Completing the square for a Morse-like well

(a) A particle on the line has H = −d²/dx² + V with V = (1/4)e^(−4x) − 2e^(−3x) (ħ²/2m = 1). E₀ is its lowest energy. Bound E₀ from below by factorizing H, and from above by a trial state.
(b) As in (a), with V = (1/2)e^(−4x) − 2e^(−3x).

Bounds are rounded outwards (lower ones down, upper ones up). Gaps, and the percentages by which bounds miss, come from the rounded numbers as printed.

(a) Put y = e^(−x) > 0, so that y′ = −y and V = y⁴/4 − 2y³.

For real W(x), integrating ‖ψ′ + Wψ‖² by parts gives H = A†A + U, with A = d/dx + W and U = V + W′ − W². As A†A ≥ 0, E₀ ≥ inf U, and a number lies under U if the difference can be written with no negative term.

With W = ay², U = (1/4 − a²)y⁴ − 2y³ − 2ay², and inf U is largest near a = −0.0278. For W = −y²/20,
  W′ = y²/10 and W² = y⁴/400
  U = 99y⁴/400 − 2y³ + y²/10
  U + 539/5 = 99y⁴/400 − 2y³ + y²/10 + 539/5 = (y − 6)²(99y²/400 + 97y/100 + 139/100) + (36/25)(y − 19/3)² ≥ 0
so E₀ ≥ −539/5 = −107.8.

With W = by² + a, U = (1/4 − b²)y⁴ − 2y³ − (2ab + 2b)y² − a², and inf U is largest near a = 9.39 and b = −0.289. For W = 28/3 − 7y²/24,
  W′ = 7y²/12 and W² = 49y⁴/576 − 49y²/9 + 784/9
  U = 95y⁴/576 − 2y³ + 217y²/36 − 784/9
  U + 1415/16 = 95y⁴/576 − 2y³ + 217y²/36 + 191/144 = y(y − 61/10)²(95y/576 + 7/576) + (449/11520)(y − 35/6)² + 217y/86400 + 11/82944 ≥ 0
so E₀ ≥ −1415/16 > −88.44.

Upper bound. The mean energy of any trial state is at least E₀. Take ψ = φ = y^(45/2) e^(−4y), so that ψ′/φ = 4y − 45/2. Averaging over the normalized φ², ⟨yⁿ⁺¹⟩/⟨yⁿ⟩ = (n + 45)/8, so ⟨y⟩ = 45/8, ⟨y²⟩ = 1035/32, ⟨y³⟩ = 48645/256 and ⟨y⁴⟩ = 145935/128. Then
  kinetic = ⟨16y² − 180y + 2025/4⟩ = 1035/2 − 2025/2 + 2025/4 = 45/4
  potential = ⟨y⁴/4 − 2y³⟩ = 145935/512 − 48645/128 = −48645/512
and E₀ ≤ 45/4 − 48645/512 = −42885/512 < −83.75.

So −88.44 ≤ E₀ ≤ −83.75, a gap of 20% of the zero-point energy (24.0). Numerically (uncertified) E₀ ≈ −83.982. On the same scale the lower bounds −107.80 and −88.44 miss it by 99% and 19%, and the upper by 0.97%. In the numerical state, and for the last W, ⟨A†A⟩ makes up 7% of E₀ + 1415/16 and ⟨U + 1415/16⟩ the other 93%.

(b) Put y = e^(−x) > 0, so that y′ = −y and V = y⁴/2 − 2y³.

With W = ay², U = (1/2 − a²)y⁴ − 2y³ − 2ay², and inf U is largest near a = −0.111. For W = −y²/5,
  W′ = 2y²/5 and W² = y⁴/25
  U = 23y⁴/50 − 2y³ + 2y²/5
  U + 40/3 = 23y⁴/50 − 2y³ + 2y²/5 + 40/3 = (23/50)(y² − 50y/23 − 3)² + (567/575)(y − 575/189)² + 209/3150 ≥ 0
so E₀ ≥ −40/3 > −13.34.

With W = by² + a, U = (1/2 − b²)y⁴ − 2y³ − (2ab + 2b)y² − a², and inf U is largest near a = 2.67 and b = −0.408. For W = 13/5 − 2y²/5,
  W′ = 4y²/5 and W² = 4y⁴/25 − 52y²/25 + 169/25
  U = 17y⁴/50 − 2y³ + 72y²/25 − 169/25
  U + 73/10 = 17y⁴/50 − 2y³ + 72y²/25 + 27/50 = (y − 3)²(17y²/50 + y/25 + 3/50) ≥ 0
so E₀ ≥ −73/10 = −7.3.

Upper bound. Take ψ = φ = y⁶ e^(−5y/2), so that ψ′/φ = 5y/2 − 6. Averaging over the normalized φ², ⟨yⁿ⁺¹⟩/⟨yⁿ⟩ = (n + 12)/5, so ⟨y⟩ = 12/5, ⟨y²⟩ = 156/25, ⟨y³⟩ = 2184/125 and ⟨y⁴⟩ = 6552/125. Then
  kinetic = ⟨25y²/4 − 30y + 36⟩ = 39 − 72 + 36 = 3
  potential = ⟨y⁴/2 − 2y³⟩ = 3276/125 − 4368/125 = −1092/125
and E₀ ≤ 3 − 1092/125 = −717/125 < −5.73.

So −7.30 ≤ E₀ ≤ −5.73, a gap of 26% of the binding energy. Numerically (uncertified) E₀ ≈ −5.953. On the same scale the lower bounds −13.34 and −7.30 miss it by 124% and 23%, and the upper by 3.7%. In the numerical state, and for the last W, ⟨A†A⟩ makes up 7% of E₀ + 73/10 and ⟨U + 73/10⟩ the other 93%.